Young-diagram inequalities for the SU(3) diamond chain

For each n ∈ ℤ, the sites aₙ, bₙ and cₙ have three states (colours), P swaps two sites, and

H = Σₙ [P(aₙ, bₙ) + P(aₙ, cₙ) + P(bₙ, aₙ₊₁) + P(cₙ, aₙ₊₁) + P(bₙ, cₙ)].

Bound the ground-state energy per cell, e, in exact rationals.

Bounds and percentage ranges are rounded outwards (lower ends down, upper ends up), but values after ≈ are rounded to the nearest. The gap and percentages come from the printed bounds.

Averaged over n, let x = ⟨P(aₙ, bₙ) + P(aₙ, cₙ) + P(bₙ, aₙ₊₁) + P(cₙ, aₙ₊₁)⟩/4 and y = ⟨P(bₙ, cₙ)⟩, so that e = 4x + y. A block here is two groups of sites, with one coupling inside each and one between them. The sum P(A) of all swaps in a group equals Σ(column − row) over the boxes of its Young diagram, which has at most three rows and is written by row lengths. The swaps across are P(A; B) = P(A ∪ B) − P(A) − P(B), and α⊗β → γ gives the diagrams of A, B and A ∪ B. A block's lowest level, averaged over its images under the lattice's symmetries, is a linear inequality on the means, and a linear program combines these.

Single bonds give x ≥ −1 and y ≥ −1, so e ≥ −4 − 1 = −5. Such blocks of three gain nothing in x and y alone.

Blocks of four sites:
- P(a₁, a₂; b₁, c₁) is least for [11]⊗[2] → [211], at −2 + 1 − 1 = −2, tied with [2]⊗[11] → [211] and [2]⊗[2] → [22], so x ≥ −1/2 (the last optimum had −1).
Then e = 4x + y ≥ −2 − 1 = −3. An optimal point is x = −1/2, y = −1. Such blocks of five or six gain nothing in x and y alone.

All two-group blocks of up to six among seven consecutive sites (ordered a₁, b₁, c₁, a₂, …), with 9 unknowns, stay at −3.

From above, take products of antisymmetrized blocks. A swap is −1 inside one, and between blocks its mean is the chance of equal colours. Periods of 1, 2, 3 and 4 cells were searched.
- Single sites, repeated every cell: give colour 1 to a₁, colour 2 to b₁ and colour 3 to c₁. Then x = 0 and y = 0, so e ≤ 0.
- Pairs, repeated every cell: antisymmetrize b₁c₁ in colours {1, 2}; give colour 3 to a₁. Then x = 0 and y = −1, so e ≤ −1.
- Up to three sites, repeated every cell: antisymmetrize a₁b₁c₁ in a singlet. Then x = (−2×1 + 2×1/3)/4 = −1/3 and y = −1, so e ≤ −7/3 ≈ −2.3333.

Numerically, weighted clusters of 9 sites certify e ≥ −2.759 (0.9 s for the best cluster tried), and a matrix-product state of bond dimension 32 certifies e ≤ −2.593 (1 s). The gap between the rational bounds −3 and −7/3 is 0.667, about 16% of the best upper bound's depth below the infinite-temperature energy of 5/3. By the numerical bounds, the rational lower bound's own error is 36 to 62% of that gap.

The matrix-product state has x = −0.398 and y = −1.000 (uncertified). Its excess over −3, which includes its own error, is the sum of each inequality's slack times its multiplier:

inequality | slack | multiplier | product
x ≥ −1/2 | 0.102 | 4 | 0.408
y ≥ −1 | 0.000 | 1 | 0.000

These products, from the rounded means, add up to 0.408.